Supersymmetric fermions on a graph of six sites and seven bonds

Spinless fermions may not occupy both ends of a bond, and the bonds are 1–2, 1–3, 2–4, 3–5, 4–5, 4–6, 5–6. Pᵢ projects on the states with all neighbours of i empty, and H = Σᵢ λᵢ²Pᵢ + Σ λᵢλⱼ(Pᵢc†ᵢcⱼPⱼ + h.c.), the second sum over bonds. Find the lowest eigenvalue E₀, and the particle numbers N at which it occurs, for
  (a) λ = (1, 1, 1, 1, 1, 1)
  (b) λ = (3, 1, 1, 1, 1, 2)
  (c) λ = (1, 3, 3, 1, 1, 3)
  (d) λ = (1, 2, 2, 1, 1, 1)

(a) Q = Σ λᵢcᵢPᵢ has Q² = 0 and QQ† + Q†Q = H. So H ≥ 0, and Q pairs every state of positive energy with one of the other parity. Counting configurations by N gives Witten's index 1 − 6 + 8 − 1 = 2, so E₀ = 0. With kets listing the occupied sites, created in ascending order, Q|i⟩ = λᵢ|∅⟩ and
  Q|14⟩ = −|1⟩ + |4⟩; Q|15⟩ = −|1⟩ + |5⟩; Q|16⟩ = −|1⟩ + |6⟩; Q|23⟩ = −|2⟩ + |3⟩; Q|25⟩ = −|2⟩ + |5⟩; Q|26⟩ = −|2⟩ + |6⟩; Q|34⟩ = −|3⟩ + |4⟩; Q|36⟩ = −|3⟩ + |6⟩
  Q|236⟩ = |23⟩ − |26⟩ + |36⟩
On N = 1 to 3, Q has the ranks 1, 5, 1, whatever the λ, as rescaling each ket by the product of its λᵢ shows. A sector has as many zero-energy states as configurations, minus the ranks of Q into it and out of it. At N = 2 the number of zero-energy states is 8 − 5 − 1 = 2, such as −|14⟩ + 2|15⟩ − |16⟩ + |23⟩ − 2|25⟩ + |26⟩ + |34⟩. On that state Q gives the coefficients 1 − 2 + 1 on |1⟩, −1 + 2 − 1 on |2⟩, 1 − 1 on |3⟩, −1 + 1 on |4⟩, 2 − 2 on |5⟩, −1 + 1 on |6⟩, and Q† gives 1 − 1 on |236⟩. All these sums vanish. So E₀ = 0, and it occurs only at N = 2.

(b) Now
  Q|14⟩ = −|1⟩ + 3|4⟩; Q|15⟩ = −|1⟩ + 3|5⟩; Q|16⟩ = −2|1⟩ + 3|6⟩; Q|23⟩ = −|2⟩ + |3⟩; Q|25⟩ = −|2⟩ + |5⟩; Q|26⟩ = −2|2⟩ + |6⟩; Q|34⟩ = −|3⟩ + |4⟩; Q|36⟩ = −2|3⟩ + |6⟩
  Q|236⟩ = 2|23⟩ − |26⟩ + |36⟩
On N = 1 to 3, Q has the ranks 1, 5, 1. At N = 2 the number of zero-energy states is 8 − 5 − 1 = 2, such as 4|15⟩ − 2|16⟩ + 2|23⟩ − 12|25⟩ + 5|26⟩ + |36⟩. On that state Q gives the coefficients −4 + 4 on |1⟩, −2 + 12 − 10 on |2⟩, 2 − 2 on |3⟩, 12 − 12 on |5⟩, −6 + 5 + 1 on |6⟩, and Q† gives 4 − 5 + 1 on |236⟩. All these sums vanish. So E₀ = 0, and it occurs only at N = 2.

(c) Now
  Q|14⟩ = −|1⟩ + |4⟩; Q|15⟩ = −|1⟩ + |5⟩; Q|16⟩ = −3|1⟩ + |6⟩; Q|23⟩ = −3|2⟩ + 3|3⟩; Q|25⟩ = −|2⟩ + 3|5⟩; Q|26⟩ = −3|2⟩ + 3|6⟩; Q|34⟩ = −|3⟩ + 3|4⟩; Q|36⟩ = −3|3⟩ + 3|6⟩
  Q|236⟩ = 3|23⟩ − 3|26⟩ + 3|36⟩
On N = 1 to 3, Q has the ranks 1, 5, 1. At N = 2 the number of zero-energy states is 8 − 5 − 1 = 2, such as −9|14⟩ + 18|15⟩ − 3|16⟩ + |23⟩ − 6|25⟩ + |26⟩ + 3|34⟩. On that state Q gives the coefficients 9 − 18 + 9 on |1⟩, −3 + 6 − 3 on |2⟩, 3 − 3 on |3⟩, −9 + 9 on |4⟩, 18 − 18 on |5⟩, −3 + 3 on |6⟩, and Q† gives 3 − 3 on |236⟩. All these sums vanish. So E₀ = 0, and it occurs only at N = 2.

(d) Now
  Q|14⟩ = −|1⟩ + |4⟩; Q|15⟩ = −|1⟩ + |5⟩; Q|16⟩ = −|1⟩ + |6⟩; Q|23⟩ = −2|2⟩ + 2|3⟩; Q|25⟩ = −|2⟩ + 2|5⟩; Q|26⟩ = −|2⟩ + 2|6⟩; Q|34⟩ = −|3⟩ + 2|4⟩; Q|36⟩ = −|3⟩ + 2|6⟩
  Q|236⟩ = |23⟩ − 2|26⟩ + 2|36⟩
On N = 1 to 3, Q has the ranks 1, 5, 1. At N = 2 the number of zero-energy states is 8 − 5 − 1 = 2, such as −8|14⟩ + 10|15⟩ − 2|16⟩ + 2|23⟩ − 5|25⟩ + |26⟩ + 4|34⟩. On that state Q gives the coefficients 8 − 10 + 2 on |1⟩, −4 + 5 − 1 on |2⟩, 4 − 4 on |3⟩, −8 + 8 on |4⟩, 10 − 10 on |5⟩, −2 + 2 on |6⟩, and Q† gives 2 − 2 on |236⟩. All these sums vanish. So E₀ = 0, and it occurs only at N = 2.